Gap of an Ising-like XXZ ferromagnet on the Lieb lattice

Spins ½ sit on the Lieb lattice (each corner site has 4 neighbours; each edge site has 2 neighbours). H sums a term h over the bonds: P + 2Q, where P projects on |↑↑⟩ − |↓↓⟩ and Q on the singlet. Bound the least nonzero level Δ in the limit of large tori.

All bounds are rounded outwards (lower ones down, upper ones up). The percentage width comes from the printed bounds.

In Pauli matrices, h = 3/4 − (3/4)XX′ − (1/4)YY′ − (1/4)ZZ′. The two uniform products of |↑⟩ ± |↓⟩ have zero energy, and overlap by 0 per site.

Upper bounds. Call one ground state's spin 0 and the orthogonal spin 1. Then h gives 01 the energy 3/2, with amplitude −1/2 for 01 ↔ 10. Waves of a few flips become orthogonal to both ground states on large tori. One flip spread evenly over all sites costs 8/3 × 1 = 8/3. The normalized uniform waves of one flip on corner sites and one flip on edge sites have the matrix [[6,−√2], [−√2,3]], whose lowest level gives Δ ≤ 2.43845. The best one-flip Bloch wave found gives Δ ≤ 2.43845.

Lower bounds come from H² ≥ γH. In H², products of disjoint bonds are ≥ 0, and adjacent ones obey {h,h′} ≥ −c(h + h′), with c set by the worse parity sector of three spins:
on ↑↑↑, ↓↓↑, ↓↑↓, ↑↓↓: h + h′ = [[2,−1,0,−1], [−1,3,−2,0], [0,−2,4,−2], [−1,0,−2,3]]/2, {h,h′} = [[2,−3,4,−3], [−3,4,−6,5], [4,−6,8,−6], [−3,5,−6,4]]/4, c = 1/6
Also h ≤ h² ≤ 2h. So each bond is left with γ = 1 − 4 × 1/6, and Δ ≥ 1/3.

Knabe's argument squares the star of bonds at each site, which counts each adjacent pair once and each h² twice. The star of 4 at corner sites has gap (15 − √97)/4 ≥ 1.287 and the star of 2 at edge sites has gap (9 − √17)/4 ≥ 1.219. Then each bond is left with γ = 1.287 + 1.219 − 2, and Δ ≥ 0.506.
The octagons of bonds have gap ≥ 1.999. Square each instead, with weight 1/2 so that no product is overcounted, correct the count of h², and pay c for the adjacent pairs left over. Then each bond is left with γ = 1 × 1.999 − 2 × 1/6, and Δ ≥ 1.66.

A semidefinite program instead splits H² − γH, sharing out its nearby products and each P and Q among clusters so that every cluster's operator is ≥ 0:
clusters added | shapes so far | unknown weights | Δ ≥ | seconds
three connected sites | 2 | 4 | 0.999 | 0.02
a site with its neighbours and all their mutual bonds | 3 | 7 | 1.29 | 0.04
loops of 8 sites | 4 | 15 | 2.343 | 0.6
all connected sets of 4 | 6 | 27 | 2.343 | 0.6
all connected sets of 5 | 11 | 69 | 2.43832 | 0.7
Without the products of disjoint bonds, the last row would give 1.30.

So 2.43832 ≤ Δ ≤ 2.43845, a width of 0.0053% of the upper bound.